Ground state of a quantum graph with two independent loops and five Dirichlet ends

The wires are AB, BC, BD, CE, DE, FG, FH, HK, JL, AO, CO, EO, JO of length 1; AH, DF, FI, GJ, GO of length 2. On each, the Hamiltonian is −d²/dx². At an end marked O, ψ = 0. At the vertices A to L, ψ is continuous and its outgoing slopes add up to zero. Bound the lowest level λ₁.

Bounds are rounded outwards (lower ones down, upper ones up), and the tabulated energies are rounded up. Gaps come from the printed bounds.

The total length is 23, and cutting FI, HK or JL would isolate a part from O, so rearrangement onto an interval with one free end gives λ₁ ≥ π²/2116 ≥ 0.00466.

The torsion function w solves −w″ = 1. Its vertex values, named after the vertices, obey Σ(own − neighbour's)/ℓ = Σℓ/2, summed over a vertex's wires, of lengths ℓ:

5A − 2B − H = 4
−2A + 6B − 2C − 2D = 3
−2B + 6C − 2E = 3
−2B + 5D − 2E − F = 4
−2C − 2D + 6E = 3
−D + 6F − 2G − 2H − I = 6
−2F + 4G − J = 5
−A − 2F + 5H − 2K = 4
−F + I = 2
−G + 5J − 2L = 4
−2H + 2K = 1
−2J + 2L = 1

So (A, B, C, D, E, F, G, H, I, J, K, L) = (3021, 3367, 2214, 3951, 2360, 5861, 4306, 5931, 7081, 2452, 6236, 2757)/610.

wire | ℓ | w, with x from the first end | maximum | ∫w | ∫w²
AB | 1 | 3021/610 + 651x/610 − x²/2 | 5.520 at B | 5.319 | 28.3
AH | 2 | 3021/610 + 413x/122 − x²/2 | 9.723 at H | 15.342 | 121.5
BC | 1 | 3367/610 − 424x/305 − x²/2 | 5.520 at B | 4.658 | 22.0
BD | 1 | 3367/610 + 889x/610 − x²/2 | 6.477 at D | 6.082 | 37.1
CE | 1 | 1107/305 + 451x/610 − x²/2 | 3.903 at x = 451/610 | 3.833 | 14.7
DE | 1 | 3951/610 − 643x/305 − x²/2 | 6.477 at D | 5.256 | 28.2
DF | 2 | 3951/610 + 313x/122 − x²/2 | 9.608 at F | 16.752 | 142.0
FG | 1 | 5861/610 − 125x/61 − x²/2 | 9.608 at F | 8.417 | 71.4
FH | 1 | 5861/610 + 75x/122 − x²/2 | 9.797 at x = 75/122 | 9.749 | 95.0
FI | 2 | 5861/610 + 2x − x²/2 | 11.608 at I | 21.883 | 240.1
GJ | 2 | 2153/305 − 317x/610 − x²/2 | 7.059 at G | 11.745 | 70.6
HK | 1 | 5931/610 + x − x²/2 | 10.22 at K | 10.056 | 101.2
JL | 1 | 1226/305 + x − x²/2 | 4.520 at L | 4.353 | 19.0
AO | 1 | 3021/610 − 1358x/305 − x²/2 | 4.952 at A | 2.560 | 8.6
CO | 1 | 1107/305 − 1909x/610 − x²/2 | 3.630 at C | 1.898 | 4.7
EO | 1 | 236/61 − 411x/122 − x²/2 | 3.869 at E | 2.018 | 5.3
GO | 2 | 2153/305 − 1543x/610 − x²/2 | 7.059 at G | 7.726 | 38.2
JO | 1 | 1226/305 − 2147x/610 − x²/2 | 4.020 at J | 2.093 | 5.7

For a positive function, the least value of −w″/w is a lower bound (Barta), so λ₁ ≥ 1/max w ≥ 0.08614. As a trial state, w gives λ₁ ≤ ∫w/∫w² ≈ 139.74/1053.6, at most 0.1327.

Grounding one more vertex (ψ = 0 there) gives a lowest level of at most λ₂. The new torsion function peaks at 9.586 for A, 9.604 for B, 10.64 for C, 8.592 for D, 10.40 for E, 3.134 for F, 7.096 for G, 6.012 for H, 7.354 for I, 10.66 for J, 8.305 for K and 11.15 for L. With F grounded it has A = 643/254, B = 1171/381, C = 288/127, D = 371/127, E = 1699/762, G = 20/11, H = 1913/762, I = 2, J = 25/11, K = 1147/381, L = 61/22 and peaks on BD, so Barta gives λ₂ ≥ 0.319.

The energy of w is 139.74/1053.6 ≈ 0.13263, and its variance is 23/1053.6 − 0.13263² ≈ 0.00424. Temple's bound is 0.13263 − 0.00424/(0.319 − 0.13263), so λ₁ ≥ 0.1098, above Barta's 0.08614. Each further step solves −v″ = w and replaces w by v. The table gives its energy and variance, and Temple's bound both with λ₂ ≥ 0.319 and with λ₂ ≥ 0.437, which an exact count of levels proves.

step | upper | variance | lower, with 0.319 | with 0.437 | smaller gap/upper | time so far
1 | 0.13264 | 0.00424 | 0.1098 | 0.1187 | 11% | <1 ms
2 | 0.12722 | 0.00013 | 0.12654 | 0.12680 | 0.33% | 3 ms
3 | 0.126911 | 7.5×10⁻⁶ | 0.126871 | 0.126886 | 0.020% | 5 ms
4 | 0.12689216 | 4.6×10⁻⁷ | 0.1268897 | 0.1268906 | 0.0012% | 9 ms